A donor off centre in a square quantum well in a magnetic field

An electron between hard walls at z = 0 and 0.75 has H = ½(p + A)² − 1/r, with r measured from z = 0.09375 on the axis, and A = 0.25(−y, x), in effective atomic units. In the continuum, enclose E, the lowest level with L_z = −1, measured from (8/9)π² + 0.25.

Bounds are rounded outwards (lower ones down, upper ones up), with the costs Δ rounded down, and θ and the lowest K up. Percentages come from the printed bounds, and the one after “at most” is rounded up.

With ρ the distance in the plane, 1/r ≤ 1/ρ, and dropping the diamagnetic term gives the two-dimensional level n = 3/2, E ≥ −2/9 − 0.5, the last term being B(L_z − 1)/2.

Subband n is sin(nπz/0.75). The next six subbands, 2, 3, 4, 5, 6 and 7, cost 3, 8, 15, 24, 35 and 48 times (8/9)π² more than the lowest, or at least Δ = 26.3, 70.1, 131, 210, 307 and 421. Hydrogen's ground state and the diamagnetic inequality give ⟨1/r⟩ ≤ √(2⟨K⟩) for the whole kinetic energy K. The ratio of that bound to K's excess over the threshold falls as K grows. So in the higher subbands it is greatest at their lowest K, about 35.4, where it's √70.8/26.3 ≤ θ = 0.32. So 0.68Δ is left after the attraction. Let V(ρ) be the elements of 1/r from the lowest subband, with V₁ the diagonal one. Keeping that subband alone, the planar well of depth V₁ bounds E from above. Completing a square with each higher subband's remaining cost gives the deeper well W = V₁ + ΣV²/(0.68Δ), which bounds it from below. The table shows three of the V. Its W sums five, unrounded, and charges the rest of the variance to the sixth Δ.
ρ | 1/ρ | V₁ | V to 2 | V to 3 | V to 4 | variance of 1/r | W | 1.29/ρ − 0.27 + 0.03125ρ²
0.03 | 33.3 | 5.22 | 3.6 | 2.6 | 1.8 | 26 | 6.15 | 42.7
0.05 | 20.0 | 4.75 | 2.9 | 1.7 | 1.0 | 13 | 5.28 | 25.5
0.09 | 11.1 | 4.12 | 2.0 | 0.85 | 0.36 | 4.8 | 4.36 | 14.1
0.2 | 5.00 | 3.06 | 0.89 | 0.15 | 0.018 | 0.81 | 3.10 | 6.18
0.3 | 3.33 | 2.46 | 0.49 | 0.013 | −0.0033 | 0.24 | 2.47 | 4.03
0.5 | 2.00 | 1.73 | 0.18 | −0.021 | 0.0013 | 0.033 | 1.73 | 2.32
0.9 | 1.11 | 1.05 | 0.043 | −0.0092 | 0.0019 | 0.0019 | 1.05 | 1.19
2 | 0.500 | 0.494 | 0.0045 | −0.0012 | 3.2e-4 | 2.2e-5 | 0.494 | 0.500
3 | 0.333 | 0.332 | 0.0014 | −3.8e-4 | 1.0e-4 | 2.1e-6 | 0.332 | 0.441
5 | 0.200 | 0.200 | 3.0e-4 | −8.4e-5 | 2.4e-5 | 9.9e-8 | 0.200 | 0.769
The last column is proved to exceed W, so E ≥ −0.5 + 0.27 − 1.29²/(2·1.5²) ≥ −0.600. The mean squared separation along z is 0.5625·(43/192 − 0.5/π²) ≈ 0.09748, so far out V₁ ≈ 1/ρ − 0.0487/ρ³.

Fine staircases put V₁'s level between −0.503603 and −0.503493, so E ≤ −0.503493. All the V² add up to the variance of 1/r in the lowest subband, so W's sum can stop after a few terms, with the remainder charged to the next Δ:
terms | next Δ | lower | gap/binding | seconds
0 | 26.3 | −0.503729 | 0.047% | 0.4
1 | 70.1 | −0.503725 | 0.046% | 0.4
2 | 131 | −0.503725 | 0.046% | 0.4
3 | 210 | −0.503725 | 0.046% | 0.4
5 | 421 | −0.503725 | 0.046% | 0.4
So one subband misses at most 0.047% of the binding energy, which is taken at the upper bound. The staircases' own error is 47% of the last gap.

The one-subband state has ⟨ρ⟩ ≈ 2.04 and ⟨V₁⟩ ≈ 0.583, and ⟨V²⟩/Δ is 0.0021/26.3 ≈ 8.0e-5 for 2, 7.6e-5/70.1 ≈ 1.1e-6 for 3, 9.6e-6/131 ≈ 7.3e-8 for 4, 3.2e-6/210 ≈ 1.5e-8 for 5 and 6.5e-7/307 ≈ 2.1e-9 for 6 (uncertified).

Moving the donor (at the centre only odd n couple):
its z | θ | lower | upper | gap/binding
0.375 | 0.18 | −0.521370 | −0.521235 | 0.026%
9/32 | 0.32 | −0.519146 | −0.518966 | 0.035%
0.1875 | 0.32 | −0.512894 | −0.512662 | 0.045%
0.09375 | 0.32 | −0.503725 | −0.503493 | 0.046%
0 | 0.32 | −0.492857 | −0.492648 | 0.042%
−0.1875 | 0.32 | −0.469134 | −0.468966 | 0.036%